4-state Potts model on the garnet lattice, with J₁, J₂ and J₃

The infinite garnet lattice has sites (0,2,−3), (−1,0,−2), (3,0,−2), (0,−2,−1), (2,−3,0), (−2,−1,0), (2,1,0), (−2,3,0), (0,2,1), (−3,0,2), (1,0,2), (0,−2,3), repeated with periods (4,4,4), (4,−4,4) and (−4,4,4), with metric R² = x² + y² + z². Each site has one of 4 colours s, and H = Σ J δ(sᵢ, sⱼ), counting each pair once, with couplings labelled by symmetry class.

class | R² | example | pairs per site
1 | 6 | (2,1,0) to (0,2,1) | 2
2 | 14 | (−2,−1,0) to (0,2,1) | 4
3 | 16 | (2,−3,0) to (2,1,0) | 1

Bound the ground-state energy per site, E₀, for (J₁, J₂, J₃) = (4, −1, −2).

With spatial averages P = ⟨δ(sᵢ, sⱼ)⟩, the energy per site is E = 2J₁P₁ + 4J₂P₂ + J₃P₃. An inequality that holds in every state of a small cluster can be averaged over all the cluster's symmetry images. That makes it a linear constraint on these moments in any configuration, periodic or not. Below, a, b, c, … are the values on a cluster's sites, in order, and brackets give the classes of their pairs. Each step adds a constraint that the last optimum violates, and minimizes E again. The steps were picked from a wider search, with the final certificate known.

For (4, −1, −2), E = 8P₁ − 4P₂ − 2P₃. Term by term, E ≥ −6 at the moments (P₁, P₂, P₃) = (0, 1, 1).
On the triangle a (2,−3,0), b (2,1,0), c (1,0,2) [bc in class 1; ac in 2; ab in 3], weights −1, 1, 1 give ⟨Σ N²⟩ = 3 + 2P₁ − 2P₂ − 2P₃ ≥ 1, or L₁ = 1 + P₁ − P₂ − P₃ ≥ 0. Here N is the total weight of the sites of one colour, and 4 integers with a given sum have the least Σ N² when as equal as possible. It was −1 at the last optimum; now linear programming gives E ≥ −4 at (0, 1, 0).
On the triangle a (−2,−1,0), b (0,2,1), c (1,0,2) [bc in 1; ab, ac in 2], weights −1, 1, 1 give ⟨Σ N²⟩ = 3 + 2P₁ − 4P₂ ≥ 1, or L₂ = 1 + P₁ − 2P₂ ≥ 0. It was −1; now E ≥ −3 at (0, 1/2, 1/2).
On a (3,0,−2), b (0,−2,−1), c (2,−3,0), d (2,1,0), e (1,0,2) [ad, bc, de in 1; ab, ac, bd, be, ce in 2; cd in 3; ae in a further class 4′, with R² = 20], weights 1, −1, −1, 1, 1 give ⟨Σ N²⟩ = 5 + 6P₁ − 10P₂ − 2P₃ + 2P₄′ ≥ 1, or 2 + 3P₁ − 5P₂ − P₃ + P₄′ ≥ 0. On a (−2,−1,0), b (−2,3,0), c (0,2,1), d (−3,0,2), e (1,0,2) [ad, bc, ce in 1; ac, ae, bd, cd in 2; ab, de in 3; be in a further class 5, with R² = 22], weights −1, 1, 1, −1, 1 give ⟨Σ N²⟩ = 5 + 6P₁ − 8P₂ − 4P₃ + 2P₅ ≥ 1, or 2 + 3P₁ − 4P₂ − 2P₃ + P₅ ≥ 0. On a (−2,−1,0), b (2,1,0), c (0,2,1), d (−3,0,2), e (1,0,2), f (−1,4,2) [ad, bc, be, ce, cf in 1; ac, ae, cd in 2; de in 3; ab, df in a further class 4, with R² = 20; ef in 4′; bf in 5; af, bd in a further class 6, with R² = 30], weights −1, 1, 1, −1, 2, −1 give ⟨Σ N²⟩ = 9 + 10P₁ − 8P₂ − 4P₃ − 4P₄′ − 2P₅ ≥ 1, or 4 + 5P₁ − 4P₂ − 2P₃ − 2P₄′ − P₅ ≥ 0. Adding these three with weights 2, 1 and 1 cancels P₄′ and P₅ and leaves 10 + 14P₁ − 18P₂ − 6P₃ ≥ 0, or L₃ = 5 + 7P₁ − 9P₂ − 3P₃ ≥ 0. It was −1; now E ≥ −8/3 at (0, 1/3, 2/3).
The certificate is E + 8/3 = L₁ + (1/3)L₃ + (14/3)P₁, in which no term is negative. From above, a search of periodic cells suggests colour 1 where z ≡ 0 mod 3; colour 2 for 2; otherwise colour 3 (36-site cell). Per cell 0 of 72, 48 of 144 and 24 of 36 pairs are alike, which matches the optimum, so E₀ = −8/3.
Relative to the ordering energy (a uniformly random configuration’s energy minus this one’s), 1/2 + 8/3 = 19/6, the gap went 105%, 42%, 11%, 0, and dropping one constraint reopens it to 7.0% (L₁) or 11% (L₃). For general couplings the multipliers are (4J₂ − 3J₃)/2 on L₁, (J₃ − 4J₂)/6 on L₃ and (6J₁ + 8J₂ + J₃)/3 on P₁. Varying J₂ alone, the proof holds for −3/2 ≤ J₂ ≤ −1/2. Above −1/2 the structure is beaten by colour 1 where x ≡ 0 mod 4; colour 2 for 1, 3; otherwise colour 3 (12-site cell), with moments (0, 0, 1).

The searches whose results were kept took 0.03 s, with candidate clusters and inequalities already listed.